A ground-state mean from energy bounds: an Ising model with transverse fields on some sites on a graph of six sites and six bonds

Each site has a spin ½ with Pauli matrices X, Y, Z, and a string is a product of these. Enclose ⟨O⟩ in any ground state, for
  (a) H = −Z₁Z₂ − Z₂Z₃ − Z₂Z₄ − Z₄Z₅ − Z₄Z₆ − Z₅Z₆ − X₄ − 2X₅ − 2X₆
    O = X₄ + X₅ + X₆
  (b) H = −Z₁Z₂ − Z₂Z₃ − Z₂Z₄ − Z₄Z₅ − Z₄Z₆ − Z₅Z₆ − 4X₃ − 2X₄ − X₆
    O = Z₁Z₂ + Z₂Z₃ + Z₂Z₄ + Z₄Z₅ + Z₄Z₆ + Z₅Z₆
  (c) H = −2Z₁Z₂ − 2Z₂Z₃ − 2Z₂Z₄ − 2Z₄Z₅ − 2Z₄Z₆ − 2Z₅Z₆ − 2X₁ − 2X₂ − X₅
    O = Z₁Z₂ + Z₂Z₃ + Z₂Z₄ + Z₄Z₅ + Z₄Z₆ + Z₅Z₆

Bounds are rounded outwards (lower ones down, upper ones up). Percentages come from the rounded numbers as printed.

(a) For an upper bound, take these blocks side by side (unnormalized, with Z = 1 on ↑):
  |↑↑↑⟩ on sites 1, 2 and 3, with ⟨Z₂⟩ = ⟨Z₁Z₂⟩ = ⟨Z₂Z₃⟩ = 1
  6|↑↑↑⟩ + 3|↑↑↓⟩ + 3|↑↓↑⟩ + 2|↑↓↓⟩ + |↓↑↑⟩ + |↓↑↓⟩ + |↓↓↑⟩ + 2|↓↓↓⟩ on sites 4, 5 and 6, with ⟨X₄⟩ = 32/65, ⟨Z₄⟩ = 51/65, ⟨X₅⟩ = ⟨X₆⟩ = 54/65, ⟨Z₄Z₅⟩ = ⟨Z₄Z₆⟩ = 7/13, ⟨Z₅Z₆⟩ = 5/13
A term's mean is the product of its parts' means in the blocks. This gives ⟨H⟩ = −1 − 1 − 51/65 − 7/13 − 7/13 − 5/13 − 32/65 − 2·(54/65) − 2·(54/65) = −524/65 ≤ −8.0615.

If K = H + λO has ⟨K⟩ ≥ L in every state, then in a ground state λ⟨O⟩ is at least L minus the trial energy.

For λ = 1, K = −Z₁Z₂ − Z₂Z₃ − Z₂Z₄ − Z₄Z₅ − Z₄Z₆ − Z₅Z₆ − X₅ − X₆. On any set of mutually anticommuting strings P, Σ⟨P⟩² ≤ 1, because the operator Σ⟨P⟩P has the mean Σ⟨P⟩² and squares to that same number. These inequalities can be added with weights. The weighted sets
  4 × {Z₁Z₂}
  4 × {Z₂Z₃}
  4 × {Z₂Z₄}
  5 × {Z₄Z₅, X₅}
  5 × {Z₄Z₆, X₆}
  2 × {Z₅Z₆, X₅}
  3 × {Z₅Z₆, X₆}
add up to 4⟨Z₁Z₂⟩² + 4⟨Z₂Z₃⟩² + 4⟨Z₂Z₄⟩² + 5⟨Z₄Z₅⟩² + 5⟨Z₄Z₆⟩² + 5⟨Z₅Z₆⟩² + 7⟨X₅⟩² + 8⟨X₆⟩² ≤ 27. By Cauchy–Schwarz, with each squared coupling divided by its coefficient in that sum,
  ⟨K⟩² ≤ 27·(1/4 + 1/4 + 1/4 + 1/5 + 1/5 + 1/5 + 1/7 + 1/8) = 12231/280,
so ⟨O⟩ ≥ (−√(12231/280) + 8.0615) ≥ 1.452.

For λ = −2, K = −Z₁Z₂ − Z₂Z₃ − Z₂Z₄ − Z₄Z₅ − Z₄Z₆ − Z₅Z₆ − 3X₄ − 4X₅ − 4X₆. The weighted sets
  3 × {Z₁Z₂}
  3 × {Z₂Z₃}
  9 × {Z₂Z₄, X₄}
  1 × {Z₄Z₅, X₄}
  8 × {Z₄Z₅, X₅}
  9 × {Z₄Z₆, X₆}
  5 × {Z₅Z₆, X₅}
  4 × {Z₅Z₆, X₆}
add up to 3⟨Z₁Z₂⟩² + 3⟨Z₂Z₃⟩² + 9⟨Z₂Z₄⟩² + 9⟨Z₄Z₅⟩² + 9⟨Z₄Z₆⟩² + 9⟨Z₅Z₆⟩² + 10⟨X₄⟩² + 13⟨X₅⟩² + 13⟨X₆⟩² ≤ 42. By Cauchy–Schwarz,
  ⟨K⟩² ≤ 42·(1/3 + 1/3 + 1/9 + 1/9 + 1/9 + 1/9 + 9/10 + 16/13 + 16/13) = 36631/195,
so ⟨O⟩ ≤ (√(36631/195) − 8.0615)/2 ≤ 2.823.

Hence 1.452 ≤ ⟨O⟩ ≤ 2.823, which is 23% of [−3, 3]. Numerically (uncertified) ⟨O⟩ ≈ 2.184.

(b) For an upper bound, take these blocks side by side:
  4|↑↑↑⟩ + 3|↑↑↓⟩ on sites 1, 2 and 3, with ⟨Z₂⟩ = ⟨Z₁Z₂⟩ = 1, ⟨X₃⟩ = 24/25, ⟨Z₂Z₃⟩ = 7/25
  7|↑↑↑⟩ + 2|↑↑↓⟩ + 2|↓↑↑⟩ + |↓↑↓⟩ on sites 4, 5 and 6, with ⟨X₄⟩ = ⟨X₆⟩ = 16/29, ⟨Z₄⟩ = ⟨Z₄Z₅⟩ = ⟨Z₅Z₆⟩ = 24/29, ⟨Z₄Z₆⟩ = 21/29
This gives ⟨H⟩ = −1 − 7/25 − 24/29 − 24/29 − 21/29 − 24/29 − 4·(24/25) − 2·(16/29) − 16/29 = −7237/725 ≤ −9.9820.

For λ = 1/2, K = −(1/2)Z₁Z₂ − (1/2)Z₂Z₃ − (1/2)Z₂Z₄ − (1/2)Z₄Z₅ − (1/2)Z₄Z₆ − (1/2)Z₅Z₆ − 4X₃ − 2X₄ − X₆. The weighted sets
  1 × {Z₁Z₂}
  9 × {Z₂Z₃, X₃}
  2 × {Z₂Z₄, X₄}
  2 × {Z₄Z₅, X₄}
  1 × {Z₄Z₆, X₄}
  1 × {Z₄Z₆, X₆}
  2 × {Z₅Z₆, X₆}
add up to ⟨Z₁Z₂⟩² + 9⟨Z₂Z₃⟩² + 2⟨Z₂Z₄⟩² + 2⟨Z₄Z₅⟩² + 2⟨Z₄Z₆⟩² + 2⟨Z₅Z₆⟩² + 9⟨X₃⟩² + 5⟨X₄⟩² + 3⟨X₆⟩² ≤ 18. By Cauchy–Schwarz,
  ⟨K⟩² ≤ 18·((1/4)/1 + (1/4)/9 + (1/4)/2 + (1/4)/2 + (1/4)/2 + (1/4)/2 + 16/9 + 4/5 + 1/3) = 332/5,
so ⟨O⟩ ≥ (−√(332/5) + 9.982)/(1/2) ≥ 3.666.

For λ = −1/2, K = −(3/2)Z₁Z₂ − (3/2)Z₂Z₃ − (3/2)Z₂Z₄ − (3/2)Z₄Z₅ − (3/2)Z₄Z₆ − (3/2)Z₅Z₆ − 4X₃ − 2X₄ − X₆. The weighted sets
  2 × {Z₁Z₂}
  5 × {Z₂Z₃, X₃}
  2 × {Z₂Z₄, X₄}
  2 × {Z₄Z₅, X₄}
  1 × {Z₄Z₆, X₄}
  1 × {Z₄Z₆, X₆}
  2 × {Z₅Z₆, X₆}
add up to 2⟨Z₁Z₂⟩² + 5⟨Z₂Z₃⟩² + 2⟨Z₂Z₄⟩² + 2⟨Z₄Z₅⟩² + 2⟨Z₄Z₆⟩² + 2⟨Z₅Z₆⟩² + 5⟨X₃⟩² + 5⟨X₄⟩² + 3⟨X₆⟩² ≤ 15. By Cauchy–Schwarz,
  ⟨K⟩² ≤ 15·((9/4)/2 + (9/4)/5 + (9/4)/2 + (9/4)/2 + (9/4)/2 + (9/4)/2 + 16/5 + 4/5 + 1/3) = 1249/8,
so ⟨O⟩ ≤ (√(1249/8) − 9.982)/(1/2) ≤ 5.026.

Hence 3.666 ≤ ⟨O⟩ ≤ 5.026, which is 11% of [−6, 6]. Numerically ⟨O⟩ ≈ 4.464.

(c) For an upper bound, take these blocks side by side:
  7|↑↑↑⟩ + |↑↓↑⟩ + 3|↓↑↑⟩ + |↓↓↑⟩ on sites 1, 2 and 3, with ⟨X₁⟩ = 11/15, ⟨X₂⟩ = 1/3, ⟨Z₂⟩ = ⟨Z₂Z₃⟩ = 14/15, ⟨Z₁Z₂⟩ = 2/3
  7|↑↑↑⟩ + |↑↓↑⟩ on sites 4, 5 and 6, with ⟨Z₄⟩ = ⟨Z₄Z₆⟩ = 1, ⟨X₅⟩ = 7/25, ⟨Z₄Z₅⟩ = ⟨Z₅Z₆⟩ = 24/25
This gives ⟨H⟩ = −2·(2/3) − 2·(14/15) − 2·(14/15) − 2·(24/25) − 2 − 2·(24/25) − 2·(11/15) − 2·(1/3) − 7/25 = −13.32.

For λ = 1/2, K = −(3/2)Z₁Z₂ − (3/2)Z₂Z₃ − (3/2)Z₂Z₄ − (3/2)Z₄Z₅ − (3/2)Z₄Z₆ − (3/2)Z₅Z₆ − 2X₁ − 2X₂ − X₅. The weighted sets
  3 × {Z₁Z₂, X₁}
  2 × {Z₂Z₃, X₂}
  2 × {Z₂Z₄, X₂}
  2 × {Z₄Z₅, X₅}
  2 × {Z₄Z₆}
  2 × {Z₅Z₆, X₅}
add up to 3⟨Z₁Z₂⟩² + 2⟨Z₂Z₃⟩² + 2⟨Z₂Z₄⟩² + 2⟨Z₄Z₅⟩² + 2⟨Z₄Z₆⟩² + 2⟨Z₅Z₆⟩² + 3⟨X₁⟩² + 4⟨X₂⟩² + 4⟨X₅⟩² ≤ 13. By Cauchy–Schwarz,
  ⟨K⟩² ≤ 13·((9/4)/3 + (9/4)/2 + (9/4)/2 + (9/4)/2 + (9/4)/2 + (9/4)/2 + 4/3 + 4/4 + 1/4) = 2795/24,
so ⟨O⟩ ≥ (−√(2795/24) + 13.32)/(1/2) ≥ 5.056.

For λ = −3/2, K = −(7/2)Z₁Z₂ − (7/2)Z₂Z₃ − (7/2)Z₂Z₄ − (7/2)Z₄Z₅ − (7/2)Z₄Z₆ − (7/2)Z₅Z₆ − 2X₁ − 2X₂ − X₅. The weighted sets
  1 × {Z₁Z₂, X₁}
  1 × {Z₂Z₃, X₂}
  1 × {Z₂Z₄, X₂}
  1 × {Z₄Z₅, X₅}
  1 × {Z₄Z₆}
  1 × {Z₅Z₆, X₅}
add up to ⟨Z₁Z₂⟩² + ⟨Z₂Z₃⟩² + ⟨Z₂Z₄⟩² + ⟨Z₄Z₅⟩² + ⟨Z₄Z₆⟩² + ⟨Z₅Z₆⟩² + ⟨X₁⟩² + 2⟨X₂⟩² + 2⟨X₅⟩² ≤ 6. By Cauchy–Schwarz,
  ⟨K⟩² ≤ 6·((49/4)/1 + (49/4)/1 + (49/4)/1 + (49/4)/1 + (49/4)/1 + (49/4)/1 + 4 + 4/2 + 1/2) = 480,
so ⟨O⟩ ≤ (√480 − 13.32)/(3/2) ≤ 5.726.

Hence 5.056 ≤ ⟨O⟩ ≤ 5.726, which is 5.6% of [−6, 6]. Numerically ⟨O⟩ ≈ 5.436.